A stack of four layers of electrons and holes

Fermions with the Coulomb interaction fill parallel planes, each with density 1/(πr_s²) and a neutralizing background in that plane, with no tunnelling. In Hartree units, we bound the ground-state energy per particle, ε, for d = 4, 10 and 20.

Layer | Height z | Charge | r_s | Flavours | Principal masses
1 | 0 | −1 | 8 | 4 | 1, 4
2 | d | −1 | 10 | 1 | 1
3 | 2d | 1 | 8 | 6 | 2
4 | 4d | 1 | 15 | 2 | 5

Bounds on ε are rounded outwards (lower ones down, upper ones up). Gaps and the trial's gain come from the printed numbers.

A layer with ν flavours has kinetic energy at least t = 1/(ν m r_s²), and its Fermi sea has the exchange energy −8/(3π√ν r_s), with m the masses' geometric mean and exchange reduced by the ellipse. From above, each layer is independently a sea, a polarized sea or a crystal (a polarized determinant of Gaussians on a triangular lattice). Let x be its share of the particles.

Layer | Share x | t | Exchange | Best state | Kinetic | Potential
1 | 225/658 | 0.00195 | −0.0515 | crystal | 0.0169 | −0.1218
2 | 144/658 | 0.0100 | −0.0849 | crystal | 0.0173 | −0.0974
3 | 225/658 | 0.00130 | −0.0433 | crystal | 0.0156 | −0.1243
4 | 64/658 | 0.000444 | −0.0400 | crystal | 0.00339 | −0.0700
So Σxt = 0.0033 and ε ≤ −0.097.

From below (Onsager, Lieb–Narnhofer), smear each charge of layer i, and its background, over a ball of radius Rᵢ, and let zᵢⱼ be the layers' distances. By Newton's theorem that can only lower repulsion, and leaves attraction alone if Rᵢ + Rⱼ ≤ zᵢⱼ. The smeared energy is positive, once the self-energies 3x/(5R) are added. A sheet's potential is −2πn|z|, so unsmearing the backgrounds costs xᵢ⟨|zᵢⱼ + h − h′| − zᵢⱼ⟩/r_s,j² for each ordered pair of layers, h and h′ being heights in their balls. Within a layer that's 18xR/(35r_s²). For hollow shells 3/5 and 18/35 become 1/2 and 2/3.

d = 4 | 1 | 2 | 3 | 4
R | 5.82 | 1.82 | 2.18 | 10.18
R/r_s | 0.73 | 0.18 | 0.27 | 0.68
self-energy | 0.0353 | 0.0721 | 0.0941 | 0.0057
own background | 0.0160 | 0.0020 | 0.0060 | 0.0023
Opposite charges about touch for 1–3 (5.82 + 2.18 ≤ 8), 2–3 (1.82 + 2.18 ≤ 4), 1–4 (5.82 + 10.18 ≤ 16) and 2–4 (1.82 + 10.18 ≤ 12). The overlap 1–2 (5.82 + 1.82 > 4) costs 0.0009 and 3–4 (2.18 + 10.18 > 8) costs 0.0002. So ε ≥ 0.0033 − 0.2072 − 0.0263 − 0.0011, which certifies −0.232.

d = 10 | 1 | 2 | 3 | 4
R | 8.5 | 4.7 | 5.3 | 16.2
R/r_s | 1.1 | 0.47 | 0.66 | 1.1
self-energy | 0.0241 | 0.0279 | 0.0387 | 0.0036
own background | 0.0234 | 0.0053 | 0.0146 | 0.0036
Opposite charges about touch for 2–3 (4.7 + 5.3 ≤ 10). The overlaps 1–2 and 3–4 together cost less than 0.0001. So ε ≥ 0.0033 − 0.0943 − 0.0469 − 0.0001, which certifies −0.138.

d = 20 | 1 | 2 | 3 | 4
R | 8.6 | 10.8 | 8.6 | 16.2
R/r_s | 1.1 | 1.1 | 1.1 | 1.1
self-energy | 0.0239 | 0.0122 | 0.0239 | 0.0036
own background | 0.0236 | 0.0122 | 0.0236 | 0.0036
Opposite charges about touch for 2–3 (10.8 + 8.6 ≤ 20). No two layers' balls overlap. So ε ≥ 0.0033 − 0.0636 − 0.0630, which certifies −0.124.

ε ≥ | d = 4 | d = 10 | d = 20
equal shells | −0.265 (R = 2) | −0.142 (R = 5) | −0.130 (R = 7.5)
unequal shells | −0.207 | −0.135 | −0.129
unequal balls | −0.232 | −0.138 | −0.124
best gap/0.100, the trial's gain over Σxt | 110% | 38% | 27%